The best shape of cluster for the Hubbard model on the martini lattice at n = 1

Spin-½ electrons move on an infinite two-dimensional lattice with sites A, B, C and D in each cell. Each cell's bonds, with the far end's cell offset in brackets, are of two types:
  α (spokes): A–B, C–A(1,0), D–A(0,1)
  β (triangles): B–C, B–D, C–D
Each site has three bonds.

  H = −Σ_bonds t T_ij + Σ_sites U d_i,

with T_ij = Σ_σ (c†_iσ c_jσ + h.c.), n_i = n_i↑ + n_i↓ and d_i = n_i↑ n_i↓. Here t = 1 and U = 10. There is n = 1 electron per site, and e is the ground-state energy per site.

Which of these clusters of four sites gives the highest lower bound on e? Sites are named by position, so B10 is site B of cell (1,0).
  (a) B01 C01 D10 A11
  (b) A00 B00 C00 A10
  (c) A00 B00 C00 D00

Bounds are rounded outwards (lower ones down, upper ones up). Gaps come from the printed numbers.

Averaging a ground state over the lattice's symmetries keeps its energy and gives equivalent terms equal means. The equivalent sites are B ~ C ~ D. So if a cluster operator h has the same total coefficient, for each type of term, as one cell of H − μ Σ n_i, then 4e − 4μ = ⟨h⟩, which is at least the lowest level λ of h over all sectors of particle number and Sᶻ. Each bound has its own best μ, and a cluster's means refer to a mixture of the lowest states of h with the right density. A cell has three α bonds and three β bonds, so with the sites numbered as listed, equal weights are:
cluster | bonds | shape | weight of a bond (α, β) | of a site (A, B)
(a) | α 24 34, β 12 | path | 3/2, 3 | 1, 1
(b) | α 12 34, β 23 | path | 3/2, 3 | 1/2, 3/2
(c) | α 12, β 23 24 34 | triangle, one dangling site | 3, 1 | 1, 1

Upper bounds come from trial states. Uncorrelated sites, filled at random so as to minimize just the on-site terms, have energy 0. A Hartree–Fock state in a tripled cell (local spins up to 0.48, hardly any net spin) gives e ≤ −0.2586. Separate strips holding 17/18 of the bonds, in matrix-product states of bond dimension 120, give e ≤ −0.2998. A gap is the distance from a lower bound to −0.2998, relative to the energy 0.2998 gained over the uncorrelated sites.

Each bound is at its best μ. N lists the particle numbers in one optimal mixture, with uncertified probabilities.
cluster | equal weights | optimized weights | gap | N | seconds
(a) | −0.9710 | −0.7209 | 140% | 3 (0.047), 4 (0.905), 5 (0.048) | <0.1
(b) | −0.7196 | −0.7196 | 140% | 4 | <0.1
(c) | −0.8474 | −0.5462 | 82% | 4 | <0.1

Cluster (c) is best after optimization, while with equal weights (b) is best. Here a cluster with more bonds always gives the better optimized bound. Reweighting helps (c) most, by 0.3012.

The weights of (a), at μ = 5, round to
  h = −2.59 T_24 − 0.41 T_34 − 3 T_12 + 10 d_4 + 2.69 d_1 + 27.52 d_2 − 0.21 d_3 − 5 n_4 − 1.34 n_1 − 13.76 n_2 + 0.1 n_3.
With 0, 1, 2, … electrons the lowest levels are about 0.00, −15.08, −21.09, −22.880, −22.883, −22.889, −21.09, −15.08, 0.00. The proved minimum gives e ≥ [−22.8894 + 5 × 4]/4 ≥ −0.7224. A separate certificate, not shown, has less rounded coefficients, and its own minimum over all particle numbers gives −0.7209.

For (c), at μ = 4.99, h is the sum over rows of the coefficient times the average of the operators.
operators | equal share | mean at equal shares (uncertified) | optimized coefficient, rounded
T_ij on β bonds, total −3:
  T_23, T_24 | 2/3 | 0.19 | −2.87
  T_34 | 1/3 | 0.74 | −0.13
d_i on B, C and D, total 30:
  d_2 | 1/3 | 0.10 | 29.39
  d_3, d_4 | 2/3 | 0.02 | 0.61
n_i on B, C and D, total −14.97:
  n_2 | 1/3 | 1.00 | −14.39
  n_3, n_4 | 2/3 | 0.99 | −0.58
The terms that leave no choice add −3 T_12 + 10 d_1 − 4.99 n_1.
The levels are about 0.00, −15.52, −21.45, −22.00, −22.145, −22.113, −21.97, −15.99, 0.08. The proved minimum gives e ≥ [−22.1452 + 4.99 × 4]/4 = −0.5463. A separate certificate with less rounded coefficients gives −0.5462. Equal weights let ⟨T_34⟩ exceed ⟨T_23⟩ by 0.55, and the optimum brings both to about 0.39.

The gap 0.2464 of (c) splits among the terms of H by the difference of their uncertified means:
term | coefficient per site | mean in the bound | in the best trial state | part of the gap
T_ij on α bonds | −0.75 | 0.991 | 0.418 | 0.430
T_ij on β bonds | −0.75 | 0.394 | 0.352 | 0.032
d_i on A | 2.5 | 0.048 | 0.031 | −0.043
d_i on B, C and D | 7.5 | 0.050 | 0.027 | −0.173

Two shapes can share H, each adding its own λ. Pairing (c) with (a) gives −0.4988, and pairing it with (b) gains nothing at this precision.

Result: −0.4988 ≤ e ≤ −0.2998, a gap of 66%. The lower bound comes from pairing (c) with (a), by a separate certificate that is not shown. The best mean-field energy found, −0.2586, is too high by 0.0412 to 0.2402.

With U set to zero, the optimized bounds become (a) −2.1214, (b) −2.1214 and (c) −1.8338, so the lead is unchanged.